The anatomy of a DQG certificate for LiPH with Li–P–H at 120°, (7e, 9o)

The model geometry is Cs, with these bond lengths in Å: Li–P 2.34; P–H 1.44. Angle: H–P–Li 91°. From there the angle Li–P–H is set to 120°. H is the Coulomb Hamiltonian of 7 electrons in the 9 natural orbitals of a ²A″ CASSCF/cc-pVDZ solution, with 6 inner orbitals (5 a′, 1 a″) kept full. This finite model is defined by its integrals in double precision, and its lower bounds say nothing about the continuum.

Orbitals (Cs labels; main atomic weights; outer means beyond the valence shells):
1 (a′): σ(Li–P, P–H); P 3s 64%, H 1s 13%
2 (a′): σ(Li–P, P–H); P 3p 62%, H 1s 31%
3 (a′): on P; P 3p 72%, P 3s 18%
4 (a″): P 3pπ
5 (a′): σ*(P–H); H 1s 42%, P 3p 40%
6 (a′), 7 (a″), 8 (a′), 9 (a′): outer P d

The determinant Φ with occupations |222100000⟩ and unpaired spins up lies at −348.7395 hartree. E is H's lowest doublet eigenvalue, in millihartree (mEh) from there, and −E will be called the correlation energy. Which spin and symmetry blocks of the D, Q and G conditions carry the lower bound, and which squares hold its slack?

Energy bounds are rounded outwards (lower ones down, upper ones up). The gaps and percentages that follow come from the printed numbers, except the channels' shares in Φ and Ψ, which are rounded to add up to 100%.

⟨H⟩ is linear in the one- and two-electron density matrices (the moments), so its minimum under conditions that every state obeys is a lower bound, here certified in interval arithmetic. The minimizing moments are called the optimum. With annihilators a, occupations n = a†a and their total N, ⟨B†B⟩ ≥ 0 for any linear combination B of monomials aa (D), a†a† (Q) or a†a (G). For aaa (T1) or a†aa (T2), the three-electron terms cancel in ⟨B†B + BB†⟩ ≥ 0. T2′ is ⟨B†B + CC†⟩ ≥ 0, where C is of type a†aa and B adds single annihilators to it. The moments are averaged over the doublet (Φ's and Ψ's below, too), and obey the sum rules ⟨S²⟩ = 3/4 and ⟨X(N − 7)⟩ = 0 for X = 1 or a†a. So the 7 electrons form 15/2 singlet and 27/2 triplet pairs, and the 11 holes 35/2 and 75/2. The singlet operators are P(p,q) = (a_p↑a_q↓ + a_q↑a_p↓)/√2, P(p,p) = a_p↑a_p↓ and C(p,q) = (a†_p↑a_q↑ + a†_p↓a_q↓)/√2, and the triplets are represented by R(p,q) = a_p↑a_q↑ and M(p,q) = a†_p↑a_q↓. Each condition thus splits into a singlet and a triplet channel, which are matrices with a row for each operator.

Full CI (2,968 ²A″ functions) gives a state Ψ with the leading weights |222100000⟩ 0.943, |202120000⟩ 0.0065, |211110010⟩ 0.0042, |220120000⟩ 0.0034, |122101000⟩ 0.0030, |211111000⟩ 0.0021 and occupations 1.981, 1.962, 1.954, 0.998, 0.042, 0.020, 0.017, 0.016, 0.009. Another doublet lies only about 29 mEh higher, so an optimum may resemble a mixture of states more than Ψ. Ψ proves E ≤ −73.340 and is numerically exact, so a lower bound's gap to that is its own slack. DQG gives E ≥ −104.7 in 0.6 s, a gap of 31.36 mEh, or 43% of the correlation energy.

The multipliers found write H − L = Σ w B†B, with L the bound and w ≥ 0 in mEh, up to the sum rules and the spin average. So in Φ the squares add up to −L = 104.7 mEh. These are the largest, with the leading terms of each normalized B (all such details are uncertified).
block | terms of B that annihilate Φ | its other terms | w | ⟨B†B⟩ in Φ | product
G singlet A′ | 0.48 C(3,6) + 0.48 C(4,7) + 0.35 C(2,8) + … | −0.14 C(3,3) + 0.11 C(7,4) + 0.10 C(1,1) + 0.08 C(6,3) + 0.06 C(8,2) + … | 750 | 0.025 | 18.8
G singlet A″ | 0.51 C(3,7) − 0.47 C(4,6) − 0.39 C(1,4) + … | −0.12 C(4,1) − 0.09 C(6,4) − 0.07 C(9,4) + 0.07 C(7,3) − 0.06 C(4,3) + … | 644 | 0.024 | 15.5
G singlet A′ | 0.43 C(3,8) + 0.40 C(2,5) − 0.34 C(3,5) + … | −0.14 C(2,2) + 0.08 C(5,2) + 0.08 C(3,3) − 0.07 C(5,3) + 0.06 C(8,3) + … | 690 | 0.020 | 13.8
G triplet A′ | 0.51 M(2,9) + 0.44 M(1,9) − 0.43 M(2,5) + … | 0.07 M(5,2) − 0.05 M(9,1) + 0.04 M(4,4) − 0.04 M(5,3) − 0.03 M(9,2) + … | 622 | 0.013 | 8.09
That is 54% of the sum.

In Ψ they add up to the gap, and the bound would be exact if every B annihilated Ψ. These are the largest there.
block | terms of B that annihilate Φ | its other terms | w | ⟨B†B⟩ in Ψ | product
G singlet A′ | 0.48 C(3,6) + 0.48 C(4,7) + 0.35 C(2,8) + … | −0.14 C(3,3) + 0.11 C(7,4) + 0.10 C(1,1) + 0.08 C(6,3) + 0.06 C(8,2) + … | 750 | 0.0024 | 1.80
G singlet A″ | 0.51 C(3,7) − 0.47 C(4,6) − 0.39 C(1,4) + … | −0.12 C(4,1) − 0.09 C(6,4) − 0.07 C(9,4) + 0.07 C(7,3) − 0.06 C(4,3) + … | 644 | 0.0026 | 1.67
G singlet A′ | 0.43 C(3,8) + 0.40 C(2,5) − 0.34 C(3,5) + … | −0.14 C(2,2) + 0.08 C(5,2) + 0.08 C(3,3) − 0.07 C(5,3) + 0.06 C(8,3) + … | 690 | 0.0021 | 1.45
D singlet A′ | 0.51 P(9,9) + 0.43 P(8,8) + 0.39 P(5,5) + … | 0.11 P(3,3) + 0.09 P(1,1) + 0.08 P(2,2) + 0.02 P(1,3) + … | 285 | 0.0045 | 1.28
That is 20% of the sum.

Each channel's share of those two sums, over all its squares before rounding, and the bound without it:
channel | rows | in Φ | in Ψ | E ≥ without it | factor on the gap
D singlet | 45 | 15% | 15% | −117.3 | ×1.40
D triplet | 36 | 1% | 12% | −115.4 | ×1.34
Q singlet | 45 | 14% | 13% | −115.3 | ×1.34
Q triplet | 36 | < 1% | < 1% | −104.7 | ×1.00
G singlet | 81 | 53% | 34% | −334 | ×8.31
G triplet | 81 | 17% | 26% | −116.2 | ×1.37

Without the G singlet, the optimum violates G, for example on orbitals 6, 7 [outer P d]. Take B₁ = a†₇↑a₆↑ and B₂ = a†₇↓a₆↓.
rounded mean of | Ψ | optimum
B₁†B₁ = n₆↑(1−n₇↑) = n₆↑ − n₆↑n₇↑ | 0.009 | −0.012
B₂†B₂ = n₆↓(1−n₇↓) = n₆↓ − n₆↓n₇↓ | 0.009 | −0.012
B₁†B₂ = a†₆↑a₇↑a†₇↓a₆↓ = −a†₆↑a†₇↓a₇↑a₆↓ | 0.000 | −0.031
The last column's −0.012 for B₁ is already impossible, and the cross term makes it worse. For B = B₁ + B₂, ⟨B†B⟩ = −0.012 − 0.012 − 2×0.031 = −0.086, against 0.018 in Ψ.

Without the D singlet, the optimum violates D, for example on orbitals 4 [P 3pπ] and 8 [outer P d]. Take B₁ = a₄↓a₄↑ and B₂ = a₈↓a₈↑.
rounded mean of | Ψ | optimum
B₁†B₁ = n₄↑n₄↓ | 0.005 | 0.125
B₂†B₂ = n₈↑n₈↓ | 0.003 | 0.001
B₁†B₂ = a†₄↑a†₄↓a₈↓a₈↑ | 0.000 | −0.047
In the last column the cross term's size exceeds the Cauchy–Schwarz limit √(0.125×0.001) = 0.011. For B = B₁ + 2B₂, ⟨B†B⟩ = 0.125 + 4×0.001 − 4×0.047 = −0.059, against 0.017 in Ψ.

Without the G triplet, the optimum violates G, for example on orbital 1 [σ(Li–P, P–H)]. For B = a†₁↑a₁↓, B†B = (1−n₁↑)n₁↓ = n₁↓ − n₁↑n₁↓ has the mean 0.007 in Ψ, but −0.008 in that optimum.

Without the D triplet, the optimum violates D, for example on orbitals 3 [on P], 4 [P 3pπ] and 6, 7 [outer P d]. Take B₁ = a₆↑a₄↑ and B₂ = a₇↑a₃↑.
rounded mean of | Ψ | optimum
B₁†B₁ = n₄↑n₆↑ | 0.004 | 0.000
B₂†B₂ = n₃↑n₇↑ | 0.004 | −0.002
B₁†B₂ = a†₄↑a†₆↑a₇↑a₃↑ | −0.002 | −0.007
The last column's −0.002 for B₂ is already impossible, and the cross term makes it worse. For B = B₁ + B₂, ⟨B†B⟩ = 0.000 − 0.002 − 2×0.007 = −0.016, against 0.004 in Ψ.

Without the Q singlet, the optimum violates Q, for example on orbital 4 [P 3pπ]. For B = a†₄↑a†₄↓, B†B = (1−n₄↑)(1−n₄↓) = 1 − n₄↑ − n₄↓ + n₄↑n₄↓ has the mean 0.007 in Ψ, but −0.058 in that optimum.

Dropping a single symmetry block of G gives these lower bounds, and factors on the gap.
symmetry | rows | singlet | triplet
A′ | 53 | −280 (×6.59) | −114.7 (×1.32)
A″ | 28 | −148.6 (×2.40) | −106.2 (×1.05)

Adding three-index channels to DQG, one at a time:
added | rows | E ≥ | gap closed | seconds
T1 doublet | 240 | −91.61 | 42% | 1.4
T1 quartet | 84 | −103.5 | 3.8% | 0.9
T2′ doublet | 738 | −74.391 | 97% | 11
T2′ quartet | 324 | −89.80 | 48% | 1.6
all four | 1386 | −74.382 | 97% | 16